Glauber dynamics of the Ising model with mixed couplings in a field on the square–octagon lattice

Every site of the square–octagon lattice (each site has 2 square bonds and 1 linking bond) has a spin + or −. A configuration's weight has a factor 3 per square bond with equal spins, 4/5 per linking bond with equal spins and 2 per +. At rate 1 each site is redrawn given the rest. Bound the generator's least nonzero decay rate Δ, for all large periodic systems whose sides are multiples of 6 cells.

All bounds and ranges are rounded outwards (lower limits down, upper ones up). The percentage width comes from the printed bounds.

Dobrushin's bound. A one-site difference between two coupled copies heals at rate 1. It spreads to a neighbour no faster than its influence, the total variation by which it changes that neighbour's law. So Δ ≥ 1 − Σ influence. Throughout, outside neighbours are treated as independent, even if shared or adjacent, which only adds cases. A site's law, as one neighbour (the partner) changes, with one row for each value of its odds:
other neighbours | odds +:− without the partner | P(+) if the partner is +, − | influence
square bond:
square +, linking + | 24:5 | 72/77, 8/13 | 320/1001
square +, linking − | 15:2 | 45/47, 5/7 | 80/329
square −, linking + | 8:15 | 8/13, 8/53 | 320/689
square −, linking − | 5:6 | 5/7, 5/23 | 80/161
linking bond:
square ++ | 18:1 | 72/77, 45/47 | 81/3619
square +− | 2:1 | 8/13, 5/7 | 9/91
square −− | 2:9 | 8/53, 5/23 | 81/1219
Here 1 − (2·80/161 + 1·9/91) is about −0.093, so it fails.

Pairs. Minus the generator is a sum H of projectors hₓ = 1 − (conditional average over site x), which commute unless adjacent, so H² ≥ H + Σ{h,h′} over bonds. Also {h,h′} ≥ −c(h + h′), with c the two sites' maximal correlation given the rest. The largest distinct values:
bond | their odds without each other | joint weights | c²
square | 5:6, 5:6 | [[25,10], [10,36]] | 800²/(35·46·35·46) = 6400/25921
linking | 2:1, 2:1 | [[8,5], [5,2]] | 9²/(13·7·13·7) = 81/8281
So the largest c on each bond equals the largest influence, and this gains nothing on Dobrushin.

The coefficient of h may depend on the other sites, which h leaves alone. An exact check shows {h,h′} + ah + a′h′ ≥ 0 with these a, listed by the site's odds without its partner, for partner +, −:
square bond: 24:5 → 0.432, 0.243; 15:2 → 0.429, 0.165; 8:15 → 0.552, 0.416; 5:6 → 0.608, 0.409
linking bond: 18:1 → 0.023, 0.029; 2:1 → 0.092, 0.115; 2:9 → 0.055, 0.069
Over its bonds, a site's a add up to 2·0.432 + 0.023 = 0.887 amid square ++, linking +; 0.243 + 0.552 + 0.092 = 0.887 amid square +−, linking +; 2·0.429 + 0.029 = 0.887 amid square ++, linking −; 0.165 + 0.608 + 0.115 = 0.888 amid square +−, linking −; 2·0.416 + 0.055 = 0.887 amid square −−, linking +; 2·0.409 + 0.069 = 0.887 amid square −−, linking −. The largest possible sum is 0.888, so Δ ≥ 0.112.

Clusters. A semidefinite program shares the products in H² among the bonds and the connected sets of k sites, so that each set's Σb{h,h′} + Σah is ≥ 0 for every boundary. Then Δ ≥ 1 − Σa, summed over the sets that contain a site.
k | shapes | boundary cases | Δ ≥ (each a constant) | Δ ≥ (each a depends on the neighbours) | unknowns in the latter | seconds
2 | 2 | 16 | fails (≈ −0.093) | 0.114 | 14 | 0.02
3 | 2 | 60 | 0.0224 | 0.170 | 55 | 0.1
4 | 5 | 157 | 0.156 | 0.205 | 120 | 1
5 | 6 | 452 | 0.182 | 0.211 | 254 | 21
Without the positive products of non-neighbours, k = 5 gives 0.158.

Upper bound. Δ ≤ ⟨H²⟩/⟨H⟩ for any test function. Take Σεₓuₓ, with u = 1, −1 on +, − and ε changing sign across linking bonds only. With dₓ = hₓuₓ, the ratio is 1 + 2Σ_bonds Re(ε*ε′)⟨dd′⟩/Σ_sites |ε|²⟨d²⟩. Each average lies between its extremes over all boundary conditions of a surrounding patch:
patch | ⟨d²⟩ | ⟨dd′⟩ square | ⟨dd′⟩ linking | Δ ≤
6 sites (0.01 s) | 0.285 to 0.42 | −0.154 to −0.086 | 0.0098 to 0.0427 | 0.568
10 sites (0.02 s) | 0.346 to 0.412 | −0.151 to −0.098 | 0.0121 to 0.0172 | 0.495
14 sites (0.04 s) | 0.357 to 0.409 | −0.148 to −0.124 | 0.0125 to 0.017 | 0.364
20 sites (0.6 s) | 0.374 to 0.406 | −0.146 to −0.13 | 0.0136 to 0.0168 | 0.327
Per cell, the last is 1 + (−8·0.13 − 4·0.0136)/(4·0.406). So 0.211 ≤ Δ ≤ 0.327, a width of 35% of the upper bound.